Certified correlations of the spin-1 Heisenberg bond-alternating chain with single-ion anisotropy

Each cell n ∈ ℤ has spins aₙ and bₙ of length 1 (ħ = 1), and

H = Σₙ [−aₙ·bₙ + bₙ·aₙ₊₁ − (aᶻₙ)² − (bᶻₙ)²].

Bound the mean of O = aˣₙbˣₙ + aʸₙbʸₙ, averaged over n, in every ground state, and then other correlations.

Bounds, including those on probabilities, are rounded outwards (lower ones down, upper ones up). Widths and probabilities come from the printed bounds.

The spectrum of O runs from about −1.414 to about 1.414. A matrix-product state of bond dimension χ = 32 has energy at most U = −4.2226 per cell. A ground state of H is a trial state for H + tΣₙO, so if that operator's energy is at least L(t), then t⟨O⟩ ≥ L(t) − U.

For t = 1, that operator is the sum of the translates of

K = −a₁·b₁ + b₁·a₂ + 0.75 (aᶻ₁)² − 1.75 (aᶻ₂)² − (bᶻ₁)² + aˣ₁bˣ₁ + aʸ₁bʸ₁.

The sectors of K begin at −(15 + √353)/8 ≈ −4.224 for total Sᶻ = 0, −4.221 for ±1, −2.133 for ±2 and −2 for ±3. So ⟨O⟩ ≥ (−4.224 + 4.2226)/1 ≥ −0.002.

For t = −0.25, take

K = −0.3 a₁·b₁ − 0.7 a₂·b₂ + 0.7 b₁·a₂ + 0.3 b₂·a₃ + 0.05 (aᶻ₁)² − (aᶻ₂)² − 0.05 (aᶻ₃)² − 0.6 (bᶻ₁)² − 0.4 (bᶻ₂)² − 0.15 (aˣ₁bˣ₁ + aʸ₁bʸ₁) − 0.1 (aˣ₂bˣ₂ + aʸ₂bʸ₂).

The lowest sectors of K begin at −4.231 for total Sᶻ = 0, −4.260 for ±1 and −3.705 for ±2. So ⟨O⟩ ≤ (−4.260 + 4.2226)/(−0.25) ≤ 0.150.

Averaged over translations, any state's density matrix on the consecutive sites a₁, b₁, a₂, b₂, a₃, b₃ (written a₁…b₃) has equal marginals on its first and last four spins. Minimizing the energy over all such matrices, at round values of t picked with hindsight from the optimization below, gives:

t | L(t) | ⟨O⟩
−0.5 | −4.278 | ≤ 0.111
−0.2 | −4.2408 | ≤ 0.091
−0.1 | −4.2335 | ≤ 0.109
0.2 | −4.2190 | ≥ 0.018
0.5 | −4.211 | ≥ 0.023
1 | −4.207 | ≥ 0.015

With t optimized for each side, and shown rounded, the interval closes as follows. Each row rests on separate certificates, which are not printed. Widths are fractions of the operator's spectral range.

best cluster tried of each length, by L(0) | L(0) | best t (lower, upper) | ⟨O⟩ | width | time
a₁b₁a₂ | −4.278 | 0.985, −0.47 | 0.001 to 0.346 | 12% | 0.06 s
a₁…b₂ | −4.276 | 0.98, −0.454 | 0.001 to 0.336 | 12% | 0.1 s
a₁…a₃ | −4.2322 | 0.49, −0.269 | 0.022 to 0.132 | 3.9% | 0.4 s
a₁…b₃ | −4.2277 | 0.39, −0.24 | 0.023 to 0.090 | 2.4% | 4 s

Without any U, a₁…b₃ allows −1.415 to 1.415; with U = −3.99999 (χ = 1), −0.109 to 0.473; with U = −4.2 (χ = 2), −0.006 to 0.154.

The same method bounds other means. The last two columns, from the density matrix that gives L(0) and from the trial state, are uncertified.

operator | spectral range | proved on a₁…b₃ | width | at L(0) | trial state
aₙ·bₙ | 3 | 0.881 to 0.948 | 2.2% | 0.918 | 0.925
bₙ·aₙ₊₁ | 3 | −1.487 to −1.363 | 4.1% | −1.425 | −1.404
(aᶻₙ)² | 1 | 0.921 to 0.960 | 3.9% | 0.942 | 0.947
aᶻₙbᶻₙ | 2 | 0.812 to 0.908 | 4.8% | 0.865 | 0.880
aˣₙbˣₙ + aʸₙbʸₙ | 2.828 | 0.023 to 0.090 | 2.4% | 0.053 | 0.045
bᶻₙaᶻₙ₊₁ | 2 | −0.957 to −0.911 | 2.3% | −0.936 | −0.942
bˣₙaˣₙ₊₁ + bʸₙaʸₙ₊₁ | 2.828 | −0.571 to −0.409 | 5.7% | −0.489 | −0.461
aᶻₙaᶻₙ₊₁ | 2 | −0.910 to −0.815 | 4.8% | −0.868 | −0.882
aˣₙaˣₙ₊₁ + aʸₙaʸₙ₊₁ | 2.828 | −0.178 to −0.042 | 4.8% | −0.109 | −0.097

These averages over n have consequences. The spins bₙ and aₙ₊₁ are entangled for at least some n, as −1.363 < −1, the limit for separable states. The spin aₙ has z component 0 with mean probability 4.0 to 7.9%.